Free energy of the Ising antiferromagnet on the four-dimensional hypercubic lattice with two types of bond

The infinite four-dimensional hypercubic lattice has a site at each integer (x,y,z,w). Sites that differ by (1,0,0,0) or (0,1,0,0) share a bond of type 1, and those that differ by (0,0,1,0) or (0,0,0,1) share a bond of type 2. Each site has a spin + or −, and δᵢⱼ is 1 for equal spins and 0 otherwise. The Boltzmann weight has a factor (4/5)^δᵢⱼ for each bond of type 1 and (7/8)^δᵢⱼ for each bond of type 2. Up to a shift of the energy's zero, that is H = −ΣJσᵢσⱼ with βJ₁ = −0.112 and βJ₂ = −0.067. Z sums these weights on a box of N sites with free boundaries. Bound p = lim (ln Z)/N, which is −βf per site.

Bounds are rounded outwards (lower ones down, upper ones up). Gaps and percentages come from the printed numbers, unless stated otherwise.

The best product state found is uniform. By Gibbs–Bogoliubov, p is at least any state's entropy plus its mean log weight, here ln 2 + ln(4/5) + ln(7/8), so p ≥ 0.3364.

Order the sites by w, then z, then y, then x, and write the weight as a product of one factor W per site, which depends on that site and on a few earlier ones, its shield. Summing over the last site turns its W into a number R(shield), and so on backwards, so each site multiplies Z by between min R and max R. Moving a positive factor from some sites in one W to their translates in another leaves p unchanged, and can make R more even. Site 0 is the origin, and its shield is the first k of 1, 2, … = (−1,0,0,0), (0,−1,0,0), (0,0,−1,0), (0,0,0,−1), (1,−1,0,0), (0,1,−1,0), (1,0,−1,0), (0,1,0,−1), (1,0,0,−1), (0,0,1,−1), (1,1,−1,0), (1,1,0,−1), (2,−1,0,0), (0,1,1,−1). Shield states are listed up to reversing all spins.

With nothing moved, only the sites that interact with site 0 matter.
W = (4/5)^(δ₀₁ + δ₀₂) · (7/8)^(δ₀₃ + δ₀₄), so R(++++) = 0.490 + 1 = 1.490, R(+++−) = R(++−+) = 0.560 + 0.875 = 1.435, R(++−−) = 0.640 + 0.766 = 1.406, R(+−++) = R(+−−−) = 0.613 + 0.800 = 1.413, R(+−+−) = R(+−−+) = 2×0.700 = 1.400.
Hence, rounding outwards, 1.400 ≤ e^p ≤ 1.490, and 0.336 ≤ p ≤ 0.399.

At k = 6, move factors from 1,2 to 0,5 and 2,3 to 0,6.
W = (4/5)^(δ₀₁ + δ₀₂) · (7/8)^(δ₀₃ + δ₀₄) · (40/39)^(δ₀₅ − δ₁₂) · (45/44)^(δ₀₆ − δ₂₃). The 32 sums run from R(+++−++) = 0.560 + 0.834 = 1.394 to R(++++−−) = 0.467 + 1 = 1.467.
Hence, rounding outwards, 1.394 ≤ e^p ≤ 1.468, and 0.332 ≤ p ≤ 0.384.

Next, arbitrary moved factors are optimized for each side separately, the lower one by a local search. The upper bound is then the Markov entropy decomposition, which replaces the entropy per site by that of a site given its shield. Gaps are relative to Δ = p − 0.3365, the gain over uniformly random states, which is 0.0182 at the midpoint of the best bounds.
k | shield states | p ≥ | p ≤ | gap/Δ | time
4 | 8 | 0.336 | 0.399 | 346% | 0.06 s
5 | 16 | 0.338 | 0.380 | 231% | 0.07 s
6 | 32 | 0.338 | 0.378 | 220% | 0.08 s
7 | 64 | 0.342 | 0.370 | 154% | 0.09 s
8 | 128 | 0.344 | 0.368 | 132% | 0.1 s
10 | 512 | 0.349 | 0.361 | 66% | 0.3 s
12 | 2,048 | 0.3502 | 0.3591 | 49% | 1 s
14 | 8,192 | 0.3503 | 0.3590 | 48% | 8 s

Adding (1,−1,0,0) at k = 5 divides the gap by 1.5, while adding (0,1,−1,0) at k = 6 removes 4.8% of it. The table's lower bounds first beat the product state's at k = 5. The Bethe approximation, 0.3533, is not excluded by the bounds. At k = 10, the upper bound is 0.399 with nothing moved, no better with one-site factors and 0.361 with pairs, as with all factors. Leaving one site that doesn't interact with site 0 out of the k = 10 shield raises the unrounded upper bound by these shares of Δ: (1,−1,0,0) 67%, (0,1,−1,0) 38%, (1,0,−1,0) 40%, (0,1,0,−1) 34%, (1,0,0,−1) 36%, (0,0,1,−1) 22%.

The local distribution that attains the k = 14 upper bound has, uncertified, ⟨δᵢⱼ⟩ = 0.420 on type 1 and ⟨δᵢⱼ⟩ = 0.436 on type 2, against 0.500 and 0.500 in the product state. With the weight (7/8)^(δᵢⱼ) changed to w^(δᵢⱼ), w = 35/48 gives p ≤ 0.2157 and w = 21/20 gives p ≤ 0.5335. As p is convex in ln w, with slope 2⟨δᵢⱼ⟩ on type 2, chords to p ≥ 0.3503 prove 0.36 ≤ ⟨δᵢⱼ⟩ ≤ 0.51, averaged over bonds of type 2.